Casimir bounds for Mn₇Fe₂ as a 9-site fragment of the square lattice

Sites 1, 2, 4, 5, 6, 7, 9 are Mn²⁺ (s = 5/2); sites 3, 8 are Fe³⁺ (s = 5/2). H = Σ J Sᵢ·Sⱼ over 10 bonds (model values, cm⁻¹):
J = 4 on 1–3, 2–3, 2–5, 3–6, 4–5, 4–8, 5–6, 5–9, 7–8, 8–9
Bound E₀, the lowest of its 1.0×10⁷ energies, by splitting H into solvable pieces.

Bounds are rounded outwards (lower ones down, upper ones up). Gaps, the slack and its shares come from the printed numbers.

If H is a sum of pieces, E₀ is at least the sum of their lowest eigenvalues. S(A) sums the spins on the sites A, so S(A)² = Σ s(s+1) + 2Σ Sᵢ·Sⱼ. Two such spins of sizes a and b, coupled to c (written a ⊗ b → c), have S(A)·S(B) = [c(c+1) − a(a+1) − b(b+1)]/2. Images are under the 8 symmetries generated by (4 9) and (1 7)(2 4)(3 8)(6 9).

Minimizing each bond, E₀ ≥ −10×4×(5/2)×(5/2 + 1) = −350. That would need S₅·S(2,4,6,9) = −4×8.75 = −35, below its minimum −27.5.

A star is a site with some of its neighbours. A linear program shares the couplings among stars:
  4 S₅·S(2,4,6,9) ≥ −4×(5/2)×(10 + 1) = −110
  4 S₃·S(1,2,6) ≥ −4×(5/2)×(15/2 + 1) = −85; likewise S₈·S(4,7,9)
So E₀ ≥ −110 − 2×85 = −280. Bicliques such as S(2,6)·S(3,5) gain nothing.

Any state's mean energy bounds E₀ from above. A collinear state with 3, 5, 8 down satisfies every bond and gives −10×25 = −250. In a coupled state Sᵢ acts as gᵢS(A) (projection theorem), with g = 1 at first. Joining A to B adds the energy K times the product S(A)·S(B), where K = Σ J gᵢgⱼ over the bonds between them:
  Align S(1,2,6) to 15/2: g = 1/3.
  Align S(4,7,9) to 15/2: g = 1/3.
  S(4,7,9) with S₈, 15/2 ⊗ 5/2 → 5: product (30 − 63.75 − 8.75)/2 = −21.25, K = 3×4×(1/3) = 4, energy −85; g scales by (63.75 − 21.25)/30 = 17/12 and −5/12.
  S(1,2,6) with S₃, 15/2 ⊗ 5/2 → 5: product (30 − 63.75 − 8.75)/2 = −21.25, K = 3×4×(1/3) = 4, energy −85; g scales by (63.75 − 21.25)/30 = 17/12 and −5/12.
  S(1,2,3,6) with S(4,7,8,9), 5 ⊗ 5 → 10: product (110 − 30 − 30)/2 = 25, K = 0, energy 0; g scales by 1/2 and 1/2.
  S(1,2,3,4,6,7,8,9) with S₅, 10 ⊗ 5/2 → 15/2: product (63.75 − 110 − 8.75)/2 = −27.5, K = 4×4×(17/72) = 34/9, energy −935/9.
So E₀ ≤ −2×85 − 935/9 = −2465/9, with S = 15/2.

method | certified E₀ | relative gap to −277.26
10 bonds | ≥ −350.00 | 26%
+ 23 stars | ≥ −280.00 | 0.99%
+ 2 bicliques | ≥ −280.00 | 0.99%
+ mixtures of S(A)², S(B)², S(A)·S(B) (0.2 s) | ≥ −280.00 | 0.99%
SDP, ⟨O†O⟩ ≥ 0 for O linear in the spins (13 moments, <0.1 s) | ≥ −350.01 | 26%
SDP, O quadratic (181 moments, 0.1 s) | ≥ −277.44 | 0.065%
collinear | ≤ −250.00 | 9.8%
coupled | ≤ −273.88 | 1.2%
matrix-product state (80 multiplets kept, S = 15/2, 1 s) | ≤ −277.26 | 0

Uncertified ⟨Sᵢ·Sⱼ⟩, averaged over images, in the matrix-product state (coupled state in brackets): −7.18 (−7.08) on 1–3, −6.96 (−7.08) on 2–3, −6.78 (−6.49) on 2–5. The last split's slack, −277.26 + 280 = 2.74, divides among its pieces by how far their means in that state (from unrounded correlations) exceed their minima:
piece | mean | minimum | share with images
4 S₅·S(2,4,6,9) | −108.45 | −110 | 57%
4 S₃·S(1,2,6) | −84.41 | −85 | 43%